The fourth gap of the optical superlattice 8 cos 2x + 10 cos 4x − 12 cos 6x

An atom on the infinite line has H = −d²/dx² + V with V = 8 cos 2x + 10 cos 4x − 12 cos 6x, of period π, in recoil units. Bound the gap between bands 4 and 5.

Bounds are rounded outwards (lower ones down, upper ones up). Percentages, and bounds on the gap for this V, come from the printed numbers.

V is even, so by Floquet theory gap n lies between the levels aₙ and bₙ that grow out of cos nx and sin nx. Here they are a₄ and b₄, of period π. Subdividing the period proves V ≥ v = −21.5, against −30 from the amplitudes alone.

a₄ is the third level among 1, cos 2x, cos 4x, …, where
V × 1 = 8 cos 2x + 10 cos 4x − 12 cos 6x
V cos 2x = 4 + 5 cos 2x − 2 cos 4x + 5 cos 6x − 6 cos 8x
V cos 4x = 5 − 2 cos 2x + 4 cos 6x + 5 cos 8x − 6 cos 10x
V cos 6x = −6 + 5 cos 2x + 4 cos 4x + 4 cos 8x + 5 cos 10x − 6 cos 12x
V cos 8x = −6 cos 2x + 5 cos 4x + 4 cos 6x + 4 cos 10x + 5 cos 12x − 6 cos 14x
Twice the mean of f(H − E)g, for f and g up to cos 8x, is the matrix

  [−2E, 8, 10, −12, 0]
  [8, 9 − E, −2, 5, −6]
  [10, −2, 16 − E, 4, 5]
  [−12, 5, 4, 36 − E, 4]
  [0, −6, 5, 4, 64 − E]

At E = 18.27 its pivots in Gaussian elimination (exact in sign) are −36.5, −7.52, 0.471, 21.1 and −0.978. As three are negative, min–max gives a₄ < 18.27. On the omitted waves H − E ≥ q² + v − E, where q ≥ 10 is the wave number. So the Schur complement is at least the matrix minus Σ uuᵀ/(q² + v − E), with u each wave's column of couplings. For the lower bound take E = 17.67:

omitted | u | denominator
cos 10x | (0, 0, −6, 5, 4) | 100 − 21.5 − 17.67 = 60.83
cos 12x | (0, 0, 0, −6, 5) | 144 − 21.5 − 17.67 = 104.83
cos 14x | (0, 0, 0, 0, −6) | 196 − 21.5 − 17.67 = 156.83

The entries that change are
(3, 3): −1.67 − 36/60.83 ≈ −2.26181
(3, 4): 4 + 30/60.83 ≈ 4.49318
(3, 5): 5 + 24/60.83 ≈ 5.39454
(4, 4): 18.33 − 25/60.83 − 36/104.83 ≈ 17.57561
(4, 5): 4 − 20/60.83 + 30/104.83 ≈ 3.95739
(5, 5): 46.33 − 16/60.83 − 25/104.83 − 36/156.83 ≈ 45.59894

The pivots become −35.3, −6.86, 0.578, 20.0 and 0.984. As only two are negative, a₄ ≥ 17.67.

b₄ is the second level among sin 2x, sin 4x, sin 6x, …, where
V sin 2x = −5 sin 2x + 10 sin 4x + 5 sin 6x − 6 sin 8x
V sin 4x = 10 sin 2x + 4 sin 6x + 5 sin 8x − 6 sin 10x
V sin 6x = 5 sin 2x + 4 sin 4x + 4 sin 8x + 5 sin 10x − 6 sin 12x
V sin 8x = −6 sin 2x + 5 sin 4x + 4 sin 6x + 4 sin 10x + 5 sin 12x − 6 sin 14x
V sin 10x = −6 sin 4x + 5 sin 6x + 4 sin 8x + 4 sin 12x + 5 sin 14x − 6 sin 16x
Up to sin 10x the matrix is

  [−1 − E, 10, 5, −6, 0]
  [10, 16 − E, 4, 5, −6]
  [5, 4, 36 − E, 4, 5]
  [−6, 5, 4, 64 − E, 4]
  [0, −6, 5, 4, 100 − E]

At E = 18.16 its pivots are −19.2, 3.06, 4.86, 46.0 and −0.271. As two are negative, b₄ < 18.16. For the lower bound take E = 18.11:

omitted | u | denominator
sin 12x | (0, 0, −6, 5, 4) | 144 − 21.5 − 18.11 = 104.39
sin 14x | (0, 0, 0, −6, 5) | 196 − 21.5 − 18.11 = 156.39
sin 16x | (0, 0, 0, 0, −6) | 256 − 21.5 − 18.11 = 216.39

The entries that change are
(3, 3): 17.89 − 36/104.39 ≈ 17.5451
(3, 4): 4 + 30/104.39 ≈ 4.2874
(3, 5): 5 + 24/104.39 ≈ 5.2299
(4, 4): 45.89 − 25/104.39 − 36/156.39 ≈ 45.4203
(4, 5): 4 − 20/104.39 + 30/156.39 ≈ 4.0002
(5, 5): 81.89 − 16/104.39 − 25/156.39 − 36/216.39 ≈ 81.4105

The pivots become −19.1, 3.12, 4.84, 45.9 and 0.103. As only one is negative, b₄ ≥ 18.11.

So −0.16 ≤ b₄ − a₄ ≤ 0.49, which leaves even its sign open. With other numbers of waves in each sector:

waves | a₄ | b₄ | uncertainty/gap | time
3 | [14.4, 18.7] | [17.92, 18.76] | 1760% | 2 ms
4 | [17.5, 18.7] | [17.92, 18.74] | 692% | 2 ms
5 | [17.67, 18.27] | [18.110, 18.159] | 222% | 2 ms
6 | [17.8260, 17.8322] | [18.1184, 18.1217] | 3.3% | 2 ms
7 | [17.8260, 17.8321] | [18.1185, 18.1204] | 2.7% | 2 ms
8 | [17.82662, 17.82760] | [18.118710, 18.118748] | 0.35% | 2 ms
9 | [17.8267079, 17.8267135] | [18.1187126, 18.1187157] | 0.0030% | 2 ms
10 | [17.8267079, 17.8267128] | [18.11871280, 18.11871349] | 0.0019% | 6 ms
11 | [17.82670816, 17.82670848] | [18.11871283, 18.11871284] | 0.00011% | 2 ms

The gap therefore lies in [0.29200435, 0.29200468].

Perturbatively, a₄ − b₄ is about twice the amplitude for scattering from wave number −4 to 4. Keeping only forward steps:
−4 → −2 → 0 → 2 → 4: 4×4×4×4/(12×16×12) ≈ 0.111
−4 → −2 → 0 → 4: 4×4×5/(12×16) ≈ 0.417
−4 → −2 → 2 → 4: 4×5×4/(12×12) ≈ 0.556
−4 → −2 → 4: 4×(−6)/12 ≈ −2.00
−4 → 0 → 2 → 4: 5×4×4/(16×12) ≈ 0.417
−4 → 0 → 4: 5×5/16 ≈ 1.56
−4 → 2 → 4: (−6)×4/12 ≈ −2.00
Twice their sum is about −1.88, which is 6.44 times the true value.

Changing one amplitude:

amplitude of cos 6x | a₄ − b₄
12 | [5.78, 5.79]
0 | [4.13, 4.14]
−6 | [2.08, 2.09]
−12 | [−0.293, −0.292]
−24 | [−2.89, −2.88]
−36 | [−3.00, −2.99]

The change of sign proves that gap 4 closes for some amplitude between −12 and −6.